Handy–Bessis bounds for the potential 2/r + 2r³ (four dimensions, ℓ = 0)

A particle in four dimensions has H = p² + V(r), with V = 2/r + 2r³ and ħ = 2m = 1. Its angular momentum is ℓ = 0. Bound the lowest level of this sector, E₀.

Bounds, including derived ones, are rounded outwards (lower ones down, upper ones up). Widths and widening factors come from the printed numbers.

The reduced radial function u obeys −u″ + Uu = Eu, with U = 0.75r⁻² + 2r⁻¹ + 2r³, and vanishes at the origin like r^(3/2). The lowest state has no node, so μₜ = ∫rᵗ Gu dr, with G = r^(3/2), are the moments of a positive measure. For a test function Gh, (H − E)Gh = GR with
  R = −h″ − 3r⁻¹h′ + (2r³ + 2r⁻¹ − E)h.
At E = E₀, ∫GRu dr = 0. Taking h = rᵗ gives
  2μₜ₊₃ − Eμₜ + 2μₜ₋₁ − t(t + 2)μₜ₋₂ = 0
With μ₀ = 1, in terms of E, μ₁, μ₋₁ and μ₂,
  μ₃ = 0.5E − μ₋₁
  μ₄ = −1 + 0.5Eμ₁ + 1.5μ₋₁
  μ₅ = 4 − μ₁ + 0.5Eμ₂
  μ₆ = 0.25E² + 7.5μ₁ − 0.5Eμ₋₁ − μ₂

Their Hankel matrix must be positive, also when weighted by r⁻¹. For instance,
  μ₁μ₃ − μ₂² = 0.5Eμ₁ − μ₁μ₋₁ − μ₂² ≥ 0
  μ₂μ₄ − μ₃² = −0.25E² − μ₂ + Eμ₋₁ + 0.5Eμ₁μ₂ + 1.5μ₂μ₋₁ − μ₋₁² ≥ 0
Where that fails, some h has R > 0, which the integral above forbids at E₀. At E = 7,
  h = r³ − 13r + 19.5
  h′ = 3r² − 13
  h″ = 6r
  R = 2r⁶ − 26r⁴ + 32r³ + 2r² + 76r − 162.5 + 78r⁻¹
R is positive for r > 0, with minimum 1.3 at r ≈ 0.949. As h > 0 too, the local energy E + R/h exceeds E, and E₀ > 7 (Barta).
At E = 9.5,
  h = r⁵ + 1000r⁴ − 6300r³ + 12900r² − 7400r − 2360
  h′ = 5r⁴ + 4000r³ − 18900r² + 25800r − 7400
  h″ = 20r³ + 12000r² − 37800r + 25800
  R = 2r⁸ + 2000r⁷ − 12600r⁶ + 25790.5r⁵ − 24298r⁴ + 57095r³ − 159150r² + 190600r − 95580 + 17480r⁻¹
R is positive for r > 0, with minimum 77 at r ≈ 1.43. Here h changes sign at r ≈ 1.91. Kept only where h < 0, so that hR < 0, the test function is a trial state of energy below E, so E₀ < 9.5.
The table has the best bounds found as more moments are used, each with an exactly checked h. Diagonalization guides the search for E. The interval's width is relative to the first excitation energy in this sector, E₁ − E₀ ≈ 8.31.

moments up to | matrix size | E₀ | width | seconds
r⁴ | 3 | ≥ 3.4 | — | 0.03
r⁶ | 4 | ≥ 7.3 | — | 0.03
r⁸ | 5 | [7.9, 9.3] | 0.17 | 0.04
r¹⁰ | 6 | [8.44, 8.72] | 0.034 | 0.05
r¹² | 7 | [8.602, 8.68] | 0.0094 | 0.06
r¹⁴ | 8 | [8.602, 8.6171] | 0.0018 | 0.07
r¹⁶ | 9 | [8.6136, 8.6163] | 3.2×10⁻⁴ | 0.08
r²⁰ | 11 | [8.614357, 8.614412] | 6.6×10⁻⁶ | 0.1
r²⁴ | 13 | [8.6143825, 8.61438471] | 2.7×10⁻⁷ | 0.2

With moments up to r¹⁰: leaving out the matrix weighted by r⁻¹ widens the interval to [8.34, 8.72], by a factor of 1.4. Any positive factor may multiply both the measure and the test function, which changes the recursion. With moments up to r¹⁰, and factors scaled to the diagonalized state's size:

factor | E₀ | width
exp(−0.8r) | [8.56, 8.85] | 0.035
exp(−2r) | [8.48, 8.67] | 0.023
exp(−5r) | [8.42, 8.69] | 0.032
exp(−0.3r²) | [8.599, 8.69] | 0.011
exp(−r²) | [8.6138, 8.6175] | 4.5×10⁻⁴
exp(−2r²) | [−42.8, 8.79] | 6.2

With the factor exp(−r²),
  R = −h″ + (4r − 3r⁻¹)h′ + (2r³ − 4r² + 8 + 2r⁻¹ − E)h
  2μₜ₊₃ − 4μₜ₊₂ + [4(t + 2) − E]μₜ + 2μₜ₋₁ − t(t + 2)μₜ₋₂ = 0
At E = 8.58,
  h = r⁵ − 6r⁴ + 8r³ − 0.2r² + 13r + 20.3
  h′ = 5r⁴ − 24r³ + 24r² − 0.4r + 13
  h″ = 20r³ − 72r² + 48r − 0.4
  R = 2r⁸ − 16r⁷ + 40r⁶ − 12.98r⁵ − 63.72r⁴ + 32.96r³ + 77.316r² − 75.94r + 15.826 + 1.6r⁻¹
R is positive for r > 0, with minimum 0.046 at r ≈ 0.627. Also h > 0, so E₀ > 8.58.
At E = 8.63,
  h = r⁵ + 500r⁴ − 700r³ − 370r² − 2800r − 4190
  h′ = 5r⁴ + 2000r³ − 2100r² − 740r − 2800
  h″ = 20r³ + 6000r² − 4200r − 740
  R = 2r⁸ + 996r⁷ − 3400r⁶ + 2079.37r⁵ + 3567r⁴ − 4174r³ + 633.1r² + 324r − 0.3 + 20r⁻¹
R is positive for r > 0, with minimum 9.3 at r ≈ 1.57. Here h changes sign at r ≈ 2.77, so E₀ < 8.63.

moments up to | E₀ with this factor | width | seconds
r⁴ | ≥ 8.19 | — | 0.03
r⁶ | [8.35, 8.80] | 0.054 | 0.03
r⁸ | [8.590, 8.628] | 0.0046 | 0.04
r¹⁰ | [8.6138, 8.6175] | 4.5×10⁻⁴ | 0.05
r¹² | [8.61413, 8.614405] | 3.3×10⁻⁵ | 0.07
r¹⁴ | [8.6143820, 8.614404] | 2.6×10⁻⁶ | 0.07
r¹⁶ | [8.6143832, 8.61438479] | 1.9×10⁻⁷ | 0.09

Together, these bounds put E₀ in [8.6143832, 8.61438471]. E₀ is concave in the coefficient of r⁻¹ in V, with slope ⟨r⁻¹⟩. The same method gives E₀ ≥ 8.0592757 at 1.5 and E₀ ≥ 9.158549 at 2.5. The chords to E₀ ≤ 8.61438471 at 2 put ⟨r⁻¹⟩ in [1.088, 1.111], and diagonalization gives 1.099.

Perturbation theory about the Coulomb potential −6/r, whose lowest state is r^(3/2) exp(−2r), multiplies that state by 1 + h₁ + h₂ + …, with
  h₁ = (256r − 45r² − 24r³ − 12r⁴)/96
  h₂ = (9907415r² − 1974840r³ − 475860r⁴ − 25536r⁵ + 372960r⁶ + 103680r⁷ + 20160r⁸)/2580480
Its partial sums, of the terms as rounded, compare with the best bounds on E₀ as follows.

order | energy term | sum | (sum − nearer bound)/(E₁ − E₀)
0 and 1 | 125/12 ≈ 10.42 | 10.42 | 0.22
2 | −86461/9216 ≈ −9.38 | 1.04 | −0.91
3 | ≈ 177.39 | 178.43 | 20

Let E* be the lowest level for ℓ = 1. With test functions r^(5/2) exp(−r²) h,
  R = −h″ + (4r − 5r⁻¹)h′ + (2r³ − 4r² + 12 + 2r⁻¹ − E)h
  2μₜ₊₃ − 4μₜ₊₂ + [4(t + 3) − E]μₜ + 2μₜ₋₁ − t(t + 4)μₜ₋₂ = 0
  μ₃ = −6 + 0.5E − μ₋₁ + 2μ₂
  μ₄ = −13 + E − 8μ₁ + 0.5Eμ₁ + 0.5μ₋₁ + 4μ₂
  μ₅ = −20 + 2E − 17μ₁ + Eμ₁ + μ₋₁ − 2μ₂ + 0.5Eμ₂
At E = 11.4,
  h = r + 4
  h′ = 1
  h″ = 0
  R = 2r⁴ + 4r³ − 16r² + 4.6r + 4.4 + 3r⁻¹
R is positive for r > 0, with minimum 0.14 at r ≈ 1.32. Also h > 0, so E* > 11.4.
At E = 12.03,
  h = r³ − 1.7r² − 2.1r − 5
  h′ = 3r² − 3.4r − 2.1
  h″ = 6r − 3.4
  R = 2r⁶ − 7.4r⁵ + 2.6r⁴ + 10.37r³ + 8.451r² − 32.737r + 16.35 + 0.5r⁻¹
R is positive for r > 0, with minimum 0.13 at r ≈ 0.993. Here h changes sign at r ≈ 2.97, so E* < 12.03.
Moments up to r¹⁶ put E* in [11.9188728, 11.91887451], and E* − E₀ in [3.30448809, 3.30449131].